Rydberg blockade on a 12-site patch of the square lattice, at detuning Δ = 3

12 atoms sit on a square grid of spacing 1 (dots are empty):
  1  2  3  4
  5  6  7  8
  .  9 10  .
  . 11 12  .
A radius of 2.1 blockades 36 pairs. No such pair may be doubly excited. In units of half the Rabi frequency, H = −Σ σˣᵢ − Δk on the allowed configurations, where k counts excited atoms and Δ = 3. Bound the lowest energy E₀.

Bounds, including those on Hψ/ψ, ⟨k⟩ and the cliques' levels, are rounded outwards (lower ones down, upper ones up). Widths come from the printed bounds.

Keeping the blockade only inside the cliques {1,2,5,6}, {3,4,7,8}, {9,10,11,12} enlarges the space, which can only lower the energy. Each clique is then a superatom whose drive grows as √size, with lowest level −(3 + √(9 + 4×4))/2 = −4, so E₀ ≥ −3×4 = −12.

Off-diagonal elements are ≤ 0, so E₀ ≥ min Hψ/ψ for any ψ > 0 (Barta). The N(k) configurations with k excitations leave at most F(k) atoms free to be excited. Take ψ = 1ᵏ. Then Hψ/ψ (last column) is lowest for an excited set that leaves the most free:
k | N | such a set | its free atoms | F | −k − 3k − F ≥
0 | 1 | {} | {1…12} | 12 | −12
1 | 12 | {1} | {4,7…12} | 7 | −11
2 | 30 | {1,4} | {9,10,11,12} | 4 | −12
3 | 18 | {1,4,9} | {} | 0 | −12
So this ψ gives E₀ ≥ −12.00. From above, ψ = 1.7ᵏ weights the rows by N×2.89ᵏ ≈ 1, 34.7, 251, 434. The unrounded weights give ⟨k⟩ ≥ 2.551, so E₀ ≤ −(3 + 2/1.7)⟨k⟩ ≤ −10.65.

Now let ψ be any function of k. Barta gives E₀ ≥ −11.91 if every ratio r(k) = ψ(k+1)/ψ(k) has F(k)r(k) ≤ 11.91 − 3k − k/r(k−1). Rounding each down:
  r(0) = 11.91/12 → 0.992
  r(1) = (11.91 − 3 − 1/0.992)/7 → 1.128
  r(2) = (11.91 − 6 − 2/1.128)/4 → 1.034
and finally 11.91 − 9 − 3/1.034 ≈ 0.0086 ≥ 0. This is a tridiagonal eigenproblem with squared off-diagonals (k+1)F(k) = 12, 14, 12. Rayleigh's upper bound replaces F(k) by its mean (k+1)N(k+1)/N(k), giving 12, 2²×30/12 ≈ 10.0, 3²×18/30 ≈ 5.40.

Barta's and Rayleigh's bounds, each optimized separately, with parameters counted after symmetry and widths relative to the 2.0748 that driving provably gains below −9:
  ψ(k), from the two tridiagonal eigenvalues (3 parameters): [−11.9045, −10.6989], 58%
  a factor per excited atom (6 parameters): [−11.9311, −11.0087], 44%
  × a function of k (8 parameters): [−11.5860, −11.0139], 28%
  × a factor per free atom (14 parameters): [−11.1455, −11.0716], 3.6%
  × pair factors at distance 2 in the blockade graph (25 parameters): [−11.1015, −11.0745], 1.3%
  eigenvector (all 61 configurations): [−11.0749, −11.0748]

Eigenvectors also give E₀ ≥ −10.456 at Δ = 2.75 and −11.7068 at 3.25. By concavity in Δ, the ground state's ⟨k⟩ lies between 4(11.0748 − 10.456) = 2.4752 and 4(11.7068 − 11.0748) = 2.528. So a measurement finds one of the 18 maximum independent sets with probability ≥ ⟨k⟩ − 2 ≥ 0.4752 (numerically 0.58).